The best order of 6 unequal inverse-square repellers in a linear harmonic trap

6 classical particles move on the x axis: 2 of kind A (charge q = 2, trap energy 0.5x²), 2 of kind B (charge q = 3, trap energy 2x²) and 2 of kind C (charge q = 4, trap energy 0.5x²). A pair at distance r adds qq′/r². Find the order in the ground state, and enclose its energy E₀.

Bounds, including the cost of other orders, are rounded outwards (lower ones down, upper ones up), and the closest rival's energy down and its slack up. Percentages come from the printed bounds.

Clusters first. Write each trap energy as kx²/2. The k total 12, so Lagrange's identity bounds the trap energy below by Σ_pairs kk′r²/24, and each pair can be minimized alone.
pair | number | energy | best r | minimum
AA | 1 | (1/24)r² + 4/r² | 3.13 | 0.8165
AB | 4 | (1/6)r² + 6/r² | 2.449 | 2.0000
AC | 4 | (1/24)r² + 8/r² | 3.722 | 1.1547
BB | 1 | (2/3)r² + 9/r² | 1.917 | 4.8990
BC | 4 | (1/6)r² + 12/r² | 2.913 | 2.8284
CC | 1 | (1/24)r² + 16/r² | 4.427 | 1.6330
So E₀ ≥ 31.28. The sum of a triple's three such pair energies has the minimum (certified as below) ABA 5.099 (×2), AAC 3.687 (×2), ABB 9.912 (×2), ABC 6.237 (×8), CAC 4.472 (×2), BBC 11.589 (×2), CBC 7.483 (×2). Each pair lies in 4 triples, and dividing the total by 4 gives E₀ ≥ 33.59. The 15 clusters of 4, divided by 6, give 37.16. The 6 clusters of 5, divided by 4, give 40.63.

In a fixed order each pair energy is convex in x′ − x, so it lies above its tangent at trial positions, a constant force 2qq′/r³. The particles then decouple. With G the net force on one from the others, minimizing kx²/2 − Gx gives E ≥ E_trial − Σ (kx − G)²/(2k) for that whole order. Take CABBAC at −3.9, −2.1, −0.7, 0.7, 2.1, 3.9. For each later particle, a row gives the distance, the pair energy and the force on that particle.
C₁ | 1.8, 2.469, 2.7435 | 3.2, 1.172, 0.7324 | 4.6, 0.567, 0.2466 | 6, 0.222, 0.0741 | 7.8, 0.263, 0.0674
A₂ | 1.4, 3.061, 4.3732 | 2.8, 0.765, 0.5466 | 4.2, 0.227, 0.108 | 6, 0.222, 0.0741
B₃ | 1.4, 4.592, 6.5598 | 2.8, 0.765, 0.5466 | 4.6, 0.567, 0.2466
B₄ | 1.4, 3.061, 4.3732 | 3.2, 1.172, 0.7324
A₅ | 1.8, 2.469, 2.7435
particle | G | kx | slack
C₁ | −3.864 | −3.9 | 0.00065
A₂ | −2.3584 | −2.1 | 0.033
B₃ | −2.2474 | −2.8 | 0.038
B₄ | 2.2474 | 2.8 | 0.038
A₅ | 2.3584 | 2.1 | 0.033
C₆ | 3.864 | 3.9 | 0.00065
The rows' pair energies sum to 4.693 + 4.275 + 5.924 + 4.233 + 2.469, and the trap adds 21.580. The minimum for CABBAC is therefore in [43.03, 43.18].

trial for CABBAC | lower | upper | gap/E₀
equal spacing 1.6 from −4, matched to the equilibrium | 34 | 45 | 25%
equilibrium rounded to 0.1 | 43.03 | 43.18 | 0.35%
equilibrium rounded to 0.01 | 43.16609 | 43.16671 | 0.0014%
equilibrium rounded to 0.001 | 43.16638 | 43.16668 | 0.00069%
Measured from the final upper bound, the cluster bounds leave 28%, 22%, 14% and 5.9%.

The closest rival, CAABBC, taken at −4.3, −2.6, −1.4, −0.1, 1.3, 3.4, has the unbalanced forces −0.143, 0.183, 0.469, −0.166, −0.283, 0.04, so it can't go below its energy less its slack, 45.204 − 0.152 = 45.052. Certifying all 48 orders (up to reflection) at their equilibria, in interval arithmetic, took 0.08 s. The table has the lowest 14 and the highest two.
rank | order | spacings | E, at least
1 | CABBAC | 1.79, 1.42, 1.38, 1.42, 1.79 | 43.16666
2 | CAABBC | 1.72, 1.20, 1.27, 1.39, 2.11 | 45.19
3 | ACBBAC | 1.66, 1.71, 1.38, 1.42, 1.79 | 45.63
4 | AABBCC | 1.42, 1.41, 1.37, 1.70, 2.06 | 46.01
5 | CABABC | 1.77, 1.40, 1.19, 1.20, 2.07 | 46.63
6 | ACABBC | 1.60, 1.47, 1.27, 1.38, 2.11 | 47.79
7 | ACBBCA | 1.65, 1.71, 1.38, 1.71, 1.65 | 48.12
8 | ABBACC | 1.70, 1.38, 1.26, 1.47, 2.00 | 48.45
9 | ACBABC | 1.64, 1.68, 1.19, 1.19, 2.07 | 49.19
10 | AACBBC | 1.34, 1.42, 1.53, 1.38, 2.11 | 49.29
11 | ABABCC | 1.66, 1.19, 1.19, 1.68, 2.04 | 49.67
12 | ABBCAC | 1.69, 1.38, 1.52, 1.43, 1.71 | 49.74
13 | CBAABC | 2.05, 1.16, 1.03, 1.16, 2.05 | 50.62
14 | AABCBC | 1.39, 1.38, 1.41, 1.41, 2.07 | 52.31
47 | BAACCB | 1.09, 0.96, 1.17, 1.43, 1.31 | 78.39
48 | BACCAB | 1.09, 1.17, 1.42, 1.17, 1.09 | 78.94
The first equilibrium's energy is at most 43.16667. So 43.16666 ≤ E₀ ≤ 43.16667, and the ground state is CABBAC. Any inequivalent order costs at least 2.0 more, about 4.6% of E₀.